Closing an energy window from both sides: 6 electrons in 7 orbitals of the molecule N#CCC=[SiH2]

The molecule C₃H₅NSi (SMILES N#CCC=[SiH2], with its heavy atoms numbered from the left). Bond lengths in Å: C4–Si 1.76; Si–H9 1.46. We keep 6 electrons in 7 localized RHF/6-31G orbitals, and freeze the other 38. Filled in the mean field: 1 = sp(N), 2 = σ(Si–H9), 3 = π(C4–Si). Empty: 4 = π*(C4–Si), 5 = σ*(Si–H9), 6 = outer sp(N), 7 = outer σ(Si–H9). Outer orbitals lie beyond the valence shells.

H = Σ h_pq E_pq + ½ Σ (pq|rs)(E_pq E_rs − δ_qr E_ps), where E_pq = a_p†a_q + b_p†b_q, and a and b annihilate up and down electrons. Our bounds are for this finite model, defined by these rounded integrals, with h_pq = h_qp, (pq|rs) = (qp|rs) = (rs|pq) and all others zero. Repulsion integrals under 3 were replaced by their mean field. All energies are in millihartree.
h11 = −1836, h22 = −1857, h33 = −1452, h44 = −1278, h55 = −1198, h66 = −518, h77 = −788, h13 = 3, h14 = −5, h16 = 205, h23 = 3, h24 = −7, h25 = 11, h27 = 157, h34 = 10, h37 = 8, h45 = −9, h46 = −4, h47 = −5, h56 = 1, h57 = 103
(11|11) = 765, (11|22) = 104, (11|33) = 132, (11|44) = 126, (11|55) = 106, (11|66) = 639, (11|77) = 101, (22|22) = 567, (22|33) = 247, (22|44) = 275, (22|55) = 506, (22|66) = 101, (22|77) = 446, (33|33) = 371, (33|44) = 363, (33|55) = 262, (33|66) = 126, (33|77) = 206, (44|44) = 376, (44|55) = 285, (44|66) = 120, (44|77) = 224, (55|55) = 492, (55|66) = 102, (55|77) = 410, (66|66) = 576, (66|77) = 98, (77|77) = 409
(16|16) = 140, (23|23) = 9, (24|24) = 17, (25|25) = 125, (27|27) = 73, (34|34) = 115, (35|35) = 9, (37|37) = 4, (45|45) = 15, (47|47) = 4, (57|57) = 56
(11|14) = 5, (11|16) = −190, (11|24) = 4, (11|25) = 4, (11|34) = 16, (11|37) = −4, (11|45) = 3, (22|16) = −3, (22|25) = −83, (22|27) = −111, (22|34) = −59, (22|57) = 64, (33|16) = −5, (33|25) = 36, (33|27) = −23, (33|34) = 65, (33|57) = −6, (44|16) = −5, (44|25) = 39, (44|27) = −29, (44|34) = 49, (44|57) = −6, (55|16) = −3, (55|25) = −79, (55|27) = −103, (55|34) = −49, (55|57) = 63, (66|14) = 4, (66|16) = −135, (66|24) = 3, (66|25) = 4, (66|34) = 14, (66|37) = −4, (66|45) = 3, (77|16) = −3, (77|25) = −94, (77|27) = −60, (77|34) = −39, (77|57) = 54
(23|24) = −12, (23|35) = 8, (23|45) = −11, (24|35) = −10, (24|37) = −3, (24|45) = 15, (25|27) = 29, (25|34) = −8, (25|57) = −63, (27|34) = 10, (27|57) = −42, (34|47) = −3, (35|45) = −11, (37|47) = −3

We want a narrow window on the energy E of the lowest singlet. Is the lower bound or the trial state more at fault? The variational 2-RDM (two-electron reduced density matrix) lower bound, or bootstrap, is a semidefinite program. Its unknowns are the one- and two-body moments (expectation values), and it minimizes ⟨H⟩ under conditions that the true state meets. The moments that it finds, the minimizer, need not be those of any state. They can be taken real, and averaged over spin rotations. We start with the sum rules ⟨N⟩ = 6, ⟨E_pq N⟩ = 6⟨E_pq⟩ and ⟨S²⟩ = 0, and with ⟨O†O⟩ ≥ 0 for every O that removes two electrons (the P condition), adds two (Q) or moves one (G). At each step we try further conditions, going on to larger ones, up to a limit, if none gains much. We shortlist them by their results, and from that list keep the cheapest that gains at least half as much as the best. We then try some larger trial states, and take the smallest that would gain more than that condition did. As if full CI were out of reach, we allow at most 416 coefficients.

For orbital 1, say, α1 = a1†a1, β1 = b1†b1, α1′ = 1 − α1, n1 = E11, m1 = 2 − n1, S1 is its spin, and z1, s1 and d1 project on zero, single and double occupation. A configuration lists the number of electrons in each orbital. The upper bound comes from a cheap configuration-interaction (CI) trial state, here CI in the configurations 2220000, 2202000, 2020200, 0220020, 2020002 and 2020101, at −6722.890. Its main configurations, with their weights rounded down, are 2220000 93.3%, 2202000 5.4%, 2020200 0.73%, 0220020 0.30%, 2020002 0.11%. We start from the minimizer's likeliest configuration, and add others, now and later, in order of their gains in perturbation theory. Numbers are computed in floating point unless they are called proved. Proved bounds are rounded outwards. Unproved energies and gains can be off by 1 in their last digit, as we round them so that they add up. Working uses the printed numbers, an expectation value given without working uses the unrounded moments, and a 0 may be a small number rounded.

Step 1. P, Q and G give −6727.350, which leaves a gap of 4.460. We show a few of the moments, rounded, in units of 10⁻⁴. We mostly pick ones that differ a lot from the trial state's, or that a test below depends on.
moment | meaning | trial state | minimizer
z2 | σ(Si–H9) empty | 86 | 110
m1n6 | holes in sp(N) times electrons in outer sp(N) | 121 | 135
m2m3 | holes in σ(Si–H9) times holes in π(C4–Si) | 0 | 177
m2n4 | holes in σ(Si–H9) times electrons in π*(C4–Si) | 0 | 167
m3n6 | holes in π(C4–Si) times electrons in outer sp(N) | 0 | 110
E43² | a pair from π(C4–Si) to π*(C4–Si) | −4522 | −4788
E32E54 | electrons from σ(Si–H9) to π(C4–Si) and from π*(C4–Si) to σ*(Si–H9) | 0 | 286
Against the trial state, the minimizer changes the terms of H that move no electrons by +7.63. Among the others, it saves most on moving a pair from π(C4–Si) to π*(C4–Si) (−3.07), then a pair from σ(Si–H9) to σ*(Si–H9) (−2.85), then two electrons from σ(Si–H9) and π(C4–Si) to π*(C4–Si) and σ*(Si–H9) (−1.66).
With K = n4 + n5 + n6 + n7 electrons excited, ⟨K(K − 1)⟩/⟨K⟩ would be 1 for double excitations alone. It is 1.00 in the trial state and 1.43 in the minimizer, whose excitations come in larger bunches.

Erdahl's T1 condition is ⟨O†O + OO†⟩ ≥ 0 for any sum O of products of three annihilators. The three-body terms cancel. T2 is like T1, but for products of a creator followed by two annihilators. The negative eigenvalues of the whole T1 matrix, over spin orbitals, add up to −630 in those units, with most weight on products of the orbitals 245 (14%), 136 (14%), 234 (6%) and 345 (6%). Those of T2 add up to −3403, led by 3†25 (5%), 4†36 (4%), 4†34 (4%) and 2†15 (3%).

To find the numbered tests, we scan thousands of simple inequalities at the minimizer, and pick a few that it breaks, favouring short ones with a large estimated gain.

(1) This tests the amplitude for moving two electrons from σ(Si–H9) and π*(C4–Si) to π(C4–Si) and σ*(Si–H9) with the T2 operators u = b2†a2a5, v = b2†a3a4 and w = b3†a2a4, writing (u,v) for ⟨u†v + vu†⟩.
(u,u) = ⟨α2β2′α5 + α2′β2α5′⟩ = ⟨α2′ − α2′β2′ − α2′α5 + β2′α5⟩ = 111 − 110 − 98 + 98 = 1
(v,v) = ⟨β2′α3α4 + β2α3′α4′⟩ = ⟨α3′ − β2′α3′ + β2′α4 − α3′α4⟩ = 623 − 45 + 42 − 619 = 1
(w,w) = ⟨α2β3′α4 + α2′β3α4′⟩ = ⟨α2′ − α2′β3′ − α2′α4 + β3′α4⟩ = 111 − 45 − 41 + 618 = 643
(u,v) = ⟨a2†a5†a4a3⟩ = 1
(u,w) = ⟨−a5†b3†b2a4⟩ = −91
(v,w) = ⟨−a3†b3†b2a2⟩ = −71
For O = 5u + 3v + w, (O,O) = 25(1) + 9(1) + 643 + 30(1) + 10(−91) + 6(−71) = −629, which is impossible. The trial state gives 634. Mixing in 629/1263 ≈ 50% of the trial state would repair it, so alone it can close at most that much of the gap.

(2) X = α1′ + α3′ − α6 takes integer values, so X(X − 1) ≥ 0.
⟨½X(X − 1)⟩ = ⟨α6 + α1′α3′ − α1′α6 − α3′α6⟩ = 34 + 16 − 34 − 28 = −12, which is impossible. The trial state gives 0.

T2′ extends T2 by letting each of its two squares add its own single annihilators, on any of the same orbitals, to O. Braces limit O to some orbitals. Three sets in braces give the orbitals for each of O's three factors. We can ask that a few orbitals have a positive reduced density matrix, with only the electron numbers and spins that the other orbitals can complete. Its higher moments are new unknowns, shared with any other condition on those orbitals.
A condition's cost is its number of Lagrange multipliers: one for an equation or inequality, and r(r + 1)/2 for each spin block with r rows, which makes 3724 for P, Q and G. Its least eigenvalue is that of its matrix at the current minimizer, in the moments' units, with a row for each distinct product of operators. Its gain is the rise in the bound when we add it and solve again. A density matrix has a row for each allowed state. Higher moments are chosen to make the least eigenvalue as large as possible, even where kept conditions share them.
To search for good orbitals for a type of condition, we estimate the gains of many choices, solve with up to three of the most promising, and list the best. Other candidates may just take the orbitals of a numbered test. In all we solve with 16 conditions, and list 8.
condition | cost | least eigenvalue | gain
(1) alone | 1 | – | 0.521
(2) alone | 1 | – | 0.051
(1) with any coefficients | 6 | −18 | 0.583
T1 on {2,3,4} | 37 | −9.0 | 0.137
T2 on {2,5,7}†{3,4}{3,4} | 84 | −25 | 0.616
density matrix of {1,3,6} | 105 | −0.99 | 0.060
density matrix of {2,3,4} | 105 | −1.6 | 0.482
T2′ on {2,5}†{4}{3,4} | 108 | −18 | 0.320
We keep (1) alone, and the gap falls to 3.939.

We can also lower the upper bound. The trial state has 6 coefficients, one for each spin-adapted configuration, and we try some with more.
trial state | coefficients | fall in energy
the same CI with 2002200, 2111100, 0202020 and 2111001 added | 12 | 2.486
CI with a fixed number of electrons in each group of orbitals (2 in {1,6}, 2 in {2,5}, 2 in {3,4}, 0 in {7}) | 37 | 0.157
CISD (up to two electrons moved from 2220000) | 91 | 1.345
multireference CISD (up to two electrons moved from 2220000 or 2202000) | 148 | 3.027
We move to the same CI with 2002200, 2111100, 0202020 and 2111001 added, at −6725.376, and the gap falls to 1.453.

Step 2. The unit is now 10⁻⁵.
moment | meaning | trial state | minimizer
m1m2 | holes in sp(N) times holes in σ(Si–H9) | 0 | 1087
m1n5 | holes in sp(N) times electrons in σ*(Si–H9) | 0 | 1110
n4n6 | electrons in π*(C4–Si) times electrons in outer sp(N) | 78 | 1138
S1·S4 | spin correlation of sp(N) and π*(C4–Si) | 0 | −26
E43² | a pair from π(C4–Si) to π*(C4–Si) | −47316 | −48201
⟨K(K − 1)⟩/⟨K⟩ is 1.34, against 1.04 in the trial state.

The negative eigenvalues of T1 add up to −5831, led by 136 (16%), 145 (11%), 236 (11%) and 245 (8%). Those of T2 add up to −27128, led by 2†15 (6%), 4†36 (6%), 5†36 (6%) and 6†45 (4%).

(3) W = 2 S1·S4 + S1·S3 vanishes unless sp(N) has an unpaired electron. If only orbital 4 has one too, W ≥ −3/2, and if only 3 has, W ≥ −¾. If both have, W is ¾ in the quartet and −¾ ± ½√3 in the doublets. So, rounding down, W ≥ −(13/8) s1.
⟨(13/8) s1 + 2 S1·S4 + S1·S3⟩ = (13/8)(22) + 2(−26) + (−17) ≈ −33, which is impossible. The trial state gives 0.

(4) X = α1′ + β4 − α6 takes integer values, so X(X − 1) ≥ 0.
⟨½X(X − 1)⟩ = ⟨α6 + α1′β4 − α1′α6 − β4α6⟩ = 338 + 163 − 338 − 285 = −122, which is impossible. The trial state gives 0.

We solve with 14 conditions, and list 8.
condition | cost | least eigenvalue | gain
(4) alone | 1 | – | 0.049
(3) alone | 1 | – | 0.002
T2′ on {2,4}†{1}{6} | 81 | −122 | 0.076
T2 on {2,5,7}†{3,4}{3,4} | 84 | −98 | 0.130
density matrix of {1,4,6} | 105 | −10 | 0.053
T2′ on {2,5,7} | 606 | −35 | 0.054
T2 on {2,3,5}†{3,4}{2,3,4,5} | 786 | −198 | 0.314
density matrix of {2,3,4,5} | 902 | −4.9 | 0.519
We keep T2 on {2,3,5}†{3,4}{2,3,4,5}, and the gap falls to 1.139.

trial state | coefficients | fall in energy
the same CI with 2002002, 2211000, 2022000 and 0020220 added | 16 | 0.538
multireference CISD (up to two electrons moved from 2220000 or 2202000) | 148 | 0.541
CI with at most two singly occupied orbitals | 245 | −0.378
CISDT (up to three electrons moved from 2220000) | 255 | −1.112
We move to the same CI with 2002002, 2211000, 2022000 and 0020220 added, at −6725.914, and the gap falls to 0.601.

Step 3.
moment | meaning | trial state | minimizer
m1m2 | holes in sp(N) times holes in σ(Si–H9) | 10 | 1079
m2n6 | holes in σ(Si–H9) times electrons in outer sp(N) | 10 | 1016
S1·S2 | spin correlation of sp(N) and σ(Si–H9) | 0 | 28
S1·S3 | spin correlation of sp(N) and π(C4–Si) | 0 | −25
E42E73 | electrons from σ(Si–H9) to π*(C4–Si) and from π(C4–Si) to outer σ(Si–H9) | 1479 | 3777
Against the trial state, the minimizer changes the terms of H that move no electrons by +0.88. Among the others, it saves most on moving two electrons from σ(Si–H9) and π(C4–Si) to π*(C4–Si) and outer σ(Si–H9) (−0.39), then a pair from σ(Si–H9) to outer σ(Si–H9) (−0.22), then a pair from π(C4–Si) to σ*(Si–H9) (−0.20).
⟨K(K − 1)⟩/⟨K⟩ is 1.32, against 1.04 in the trial state.

The negative eigenvalues of T1 add up to −4909, led by 145 (18%), 236 (15%), 136 (11%) and 226 (8%). Those of T2 add up to −23717, led by 2†15 (6%), 6†45 (6%), 5†26 (5%) and 4†36 (5%).

(5) The spin of σ(Si–H9) can couple to sp(N) only while that holds one electron, and S1·S2 is −¾ in a singlet and ¼ in a triplet. So S1·S2 ≤ ¼ s1.
⟨¼ s1 − S1·S2⟩ = ¼(14) − 28 = −24.5, which is impossible. The trial state gives 0.

(6) The spin of sp(N) can't pair fully with π(C4–Si) and π*(C4–Si) at once. They have spin j ≤ 1, and its product with a spin ½ is at least −(j + 1)/2. So S1·(S3 + S4) ≥ −s1.
⟨s1 + S1·S3 + S1·S4⟩ = 14 + (−25) + (−17) = −28, which is impossible. The trial state gives 0.

Doublet or quartet limits O to that spin.
We solve with 13 conditions, and list 9.
condition | cost | least eigenvalue | gain
(6) alone | 1 | – | 0.009
density matrix of {1,2} | 15 | −12 | 0.025
T2′ on {2}†{1}{6} | 37 | −36 | 0.058
(5) for every choice of orbitals | 42 | – | 0.038
(6) for every choice of orbitals | 105 | – | 0.017
quartet T2 on {2,4}†{1,4,5,6}{2,4,5,6} | 210 | −140 | 0.037
T2′ on {1,2,6} | 606 | −253 | 0.071
density matrix of {2,3,5,7} | 902 | −2.1 | 0.273
density matrix of {2,3,4,5} | 902 | −1.4 | 0.205
We keep the density matrix of {2,3,5,7}, and the gap falls to 0.328.

trial state | coefficients | fall in energy
the same CI with 2120001 and 1220010 added | 18 | 0.050
the same CI with 2120001, 1220010, 2200200 and 0020022 added | 20 | 0.086
multireference CISD (up to two electrons moved from 2220000 or 2202000) | 148 | 0.003
multireference CISD (up to two electrons moved from 2220000, 2202000 or 2020200) | 202 | 0.115
The condition gained more, so the trial state stays.

Step 4.
moment | meaning | trial state | minimizer
d6 | outer sp(N) doubly occupied | 331 | 337
z1 | sp(N) empty | 331 | 337
m1m2 | holes in sp(N) times holes in σ(Si–H9) | 10 | 1257
m2n6 | holes in σ(Si–H9) times electrons in outer sp(N) | 10 | 1235
E61² | a pair from sp(N) to outer sp(N) | −11471 | −11582
⟨K(K − 1)⟩/⟨K⟩ is 1.33, against 1.04 in the trial state.

The negative eigenvalues of T1 add up to −6107, led by 145 (25%), 236 (24%), 226 (9%) and 155 (8%). Those of T2 add up to −28109, led by 2†15 (8%), 5†26 (7%), 2†14 (6%) and 6†45 (6%).

(7) Let T = S1 + S3 + S6, the spin of sp(N), π(C4–Si) and outer sp(N), and X = s3 − s1 − s6. If just 3 is singly occupied, X = 1 and a spin is left over, so T² ≥ ¾. Otherwise X ≤ 0. So T² ≥ ¾X.
⟨T² − ¾X⟩ = ⟨(3/2) s1 + (3/2) s6 + 2 S1·S3 + 2 S1·S6 + 2 S3·S6⟩ = (3/2)(4) + (3/2)(2) + 2(−8) + 2(−1) + 2(0) = −9, which is impossible. The trial state gives 0.

We solve with 14 conditions, and list 6.
condition | cost | least eigenvalue | gain
(7) for every choice of orbitals | 105 | – | 0.007
T2′ on {2,5}†{1}{2,5,6} | 231 | −254 | 0.020
T1 on {2,3,4,5,7} | 875 | −19 | 0.060
density matrix of {2,3,4,5} | 902 | −0.49 | 0.091
quartet T2 on {1,2,3,4,5}†{1,3,4,6}{2,3,4,6} | 1275 | −218 | 0.022
T2 on {2,3,5,6}†{2,5}{2,4,5,6} | 1386 | −314 | 0.006
We keep T1 on {2,3,4,5,7}, and the gap falls to 0.268.

trial state | coefficients | fall in energy
the same CI with 2120001 and 1220010 added | 18 | 0.050
the same CI with 2120001, 1220010, 2200200 and 0020022 added | 20 | 0.086
CI with no singly occupied orbital (DOCI) | 35 | −1.235
multireference CISD (up to two electrons moved from 2220000, 2202000 or 2020200) | 202 | 0.115
We move to the same CI with 2120001, 1220010, 2200200 and 0020022 added, at −6726.000, and the gap falls to 0.182.

We stop here, as the gap is under 0.3.

These four additions cost 2564. Leaving out each addition in turn would lose 0.000, 0.002, 0.116 and 0.060. So (1) could now be dropped. For comparison, with the last trial state, P, Q and G would leave 0.207 with all of T1 at a cost of 6958, or 0.084 with all of T2′ at a cost of 74781.

For the conditions that we kept, the Lagrange multipliers write H as a constant plus terms with nonnegative expectation values (a sum-of-squares certificate, too long to print). Rounding them and the trial state, checking in exact arithmetic and rounding the result outwards proves −6726.183 ≤ E ≤ −6725.999.
Evaluating the certificate in the trial state shows where the remaining gap is, rounded so as to add up: 0.015 in P, 0.006 in Q, 0.100 in G, 0.006 in T2 on {2,3,5}†{3,4}{2,3,4,5}, 0.023 in the density matrix of {2,3,5,7} and 0.032 in T1 on {2,3,4,5,7}. The other condition has under 0.001. Full CI, which is affordable here, gives −6726.083, so 0.083 of the gap is the trial state's own error.